Bounds on BeLiHe⁷⁺ (line, R = 0.8 bohr) carried over from other molecules

Two electrons move in the continuum around fixed nuclei: Li, Be and He lie on a line in that order, with spacing R, where R = 0.8. In atomic units Ĥ = h₁ + h₂ + 1/r₁₂, with h = −∇²/2 − 3/r_Li − 4/r_Be − 2/r_He. Energies omit the nuclear repulsion, 8/0.8 + 12/0.8 + 6/1.6 = 28.75. The point group is C∞v, of whose rotations about the z axis only multiples of 45° are used to sort the states. How well do certified results for other charges and sizes bound the energy E of its lowest singlet and triplet, with no new integral?

Bounds are rounded outwards (lower ones down, upper ones up), with L/κ and its weighted sum rounded down and the cost of missing charge up. Percentages come from the printed numbers.

Let another molecule have the certified lower bound L, and fit on some of these centres when enlarged κ times. Scaling gives κT − ΣZ/r + 1/r₁₂ ≥ L/κ with its charges Z, where T is the kinetic energy. From a library of solved molecules of comparable charge and size, a linear program picks some, with weights w that use no more repulsion than Ĥ has (Σw ≤ 1), and leave a share t = 1 − Σwκ ≥ 0 of T. If charges totalling z are missing once w is rounded down, they and tT are bounded like a hydrogenic atom, which costs z²/t for singlets and 5z²/(8t) for triplets. Then E is at least Σ wL/κ less that cost. Each row names a molecule, its charges and the centres that it is put on, and κ is the first two centres' distance here over that in the molecule (rounded up if irrational).

singlets of diatomics | L | κ | Z at Li | Z at Be | Z at He | L/κ | w
Li₂⁴⁺ (3, 3) on Li, Be | −13.512 | 0.8/1.25 = 0.64 | 3 | 3 | 0 | −21.113 | 0.125
Li₂⁴⁺ (3, 3) on Be, He | −13.512 | 0.8/1.25 = 0.64 | 0 | 3 | 3 | −21.113 | 0.5
N₂¹²⁺ (7, 7) on Li, Be | −79.698 | 0.8/0.5 = 1.6 | 7 | 7 | 0 | −49.812 | 17/56
N₂¹²⁺ (7, 7) on Li, He | −62.137 | 1.6/1 = 1.6 | 7 | 0 | 7 | −38.836 | 1/14
weighted sum |  | 1 | 3 | 4 | 2 | −31.0912 | 1

No charge is missing, so E ≥ −31.0912.

singlets of up to three centres | L | κ | Z at Li | Z at Be | Z at He | L/κ | w
LiHeH⁴⁺ (2, 3, 1) on Li, Be, He | −12.215 | 0.8/1.25 = 0.64 | 2 | 3 | 1 | −19.086 | 5/29
LiHe₂⁵⁺ (2, 3, 2) on Li, Be, He | −15.426 | 0.8/1 = 0.8 | 2 | 3 | 2 | −19.283 | 4/29
BHeH⁶⁺ (2, 5, 1) on Li, Be, He | −32.071 | 0.8/0.6 = 4/3 | 2 | 5 | 1 | −24.054 | 6/29
Be₂Li⁹⁺ (4, 4, 3) on Li, Be, He | −32.273 | 0.8/0.8 = 1 | 4 | 4 | 3 | −32.273 | 13/29
NB¹⁰⁺ (7, 5) on Be, Li | −66.436 | 0.8/0.5 = 1.6 | 5 | 7 | 0 | −41.523 | 1/29
weighted sum |  | 1 | 3 | 4 | 2 | −26.8262 | 1

No charge is missing, so E ≥ −26.8262. From above, the library's best singlet trial function for this shape, that of BHeH⁶⁺ (2, 5, 1) on Li, Be, He, with κ = 4/3, has T ≤ 22.395, 1/r₁₂ ≤ 2.838 and Σ1/r ≥ 3.532 at Li, 9.402 at Be and 3.225 at He, so E ≤ 22.395/(4/3)² + (2.838 − 3·3.532 − 4·9.402 − 2·3.225)/(4/3) ≤ −26.264.

triplets of diatomics | L | κ | Z at Li | Z at Be | Z at He | L/κ | w
LiHe³⁺ (3, 2) on Be, Li | −9.062 | 0.8/1.5 = 8/15 | 2 | 3 | 0 | −16.992 | 0.208
LiHe³⁺ (3, 2) on Be, He | −9.062 | 0.8/1.5 = 8/15 | 0 | 3 | 2 | −16.992 | 0.282
CB⁹⁺ (6, 5) on Be, He | −46.157 | 0.8/0.6 = 4/3 | 0 | 6 | 5 | −34.618 | 0.078
C₂¹⁰⁺ (6, 6) on Li, He | −44.837 | 1.6/1.25 = 1.28 | 6 | 0 | 6 | −35.029 | 0.173
OC¹²⁺ (8, 6) on Be, Li | −74.797 | 0.8/0.5 = 1.6 | 6 | 8 | 0 | −46.749 | 0.256
weighted sum |  | 9341/9375 | 2.99 | 3.986 | 1.992 | −29.0541 | 0.997

With z = 0.01 + 0.014 + 0.008 and t = 34/9375, E ≥ −29.0541 − 0.1765 = −29.2306.

triplets of up to three centres | L | κ | Z at Li | Z at Be | Z at He | L/κ | w
LiHe₂⁵⁺ (2, 3, 2) on Li, Be, He | −13.432 | 0.8/1 = 0.8 | 2 | 3 | 2 | −16.790 | 0.625
Be₂Li⁹⁺ (4, 4, 3) on Li, Be, He | −30.090 | 0.8/0.8 = 1 | 4 | 4 | 3 | −30.090 | 0.25
FC¹³⁺ (9, 6) on Be, Li | −90.331 | 0.8/0.4 = 2 | 6 | 9 | 0 | −45.166 | 0.125
weighted sum |  | 1 | 3 | 4 | 2 | −23.6620 | 1

No charge is missing, so E ≥ −23.6620. From above, the library's best triplet trial function for this shape, that of LiHeH⁴⁺ (2, 3, 1) on Li, Be, He, with κ = 0.64, has T ≤ 7.321, 1/r₁₂ ≤ 0.762 and Σ1/r ≥ 2.927 at Li, 3.872 at Be and 1.280 at He, so E ≤ 7.321/0.64² + (0.762 − 3·2.927 − 4·3.872 − 2·1.280)/0.64 ≤ −22.856.

Solving this system directly shows the losses. In brackets is each bound's distance from the direct upper bound, relative to the ionization energy (the ion's ground energy, from a separate trial function, less this level's upper bound: −14.382 + 26.505 = 12.123 for ¹Σ⁺, −14.382 + 23.145 = 8.763 for ³Σ⁺):

spin | direct enclosure | direct, without electron repulsion | carried lower bounds | carried upper bound
singlet | [−26.5057975, −26.5057133] | −28.772 (19%) | −31.0912 (38%), −26.8262 (2.6%) | −26.264 (2.0%)
triplet | [−23.146192, −23.145982] | −24.317 (13%) | −29.2306 (69%), −23.6620 (5.9%) | −22.856 (3.3%)

The carried bounds alone put the triplet at least 2.6020 above the singlet.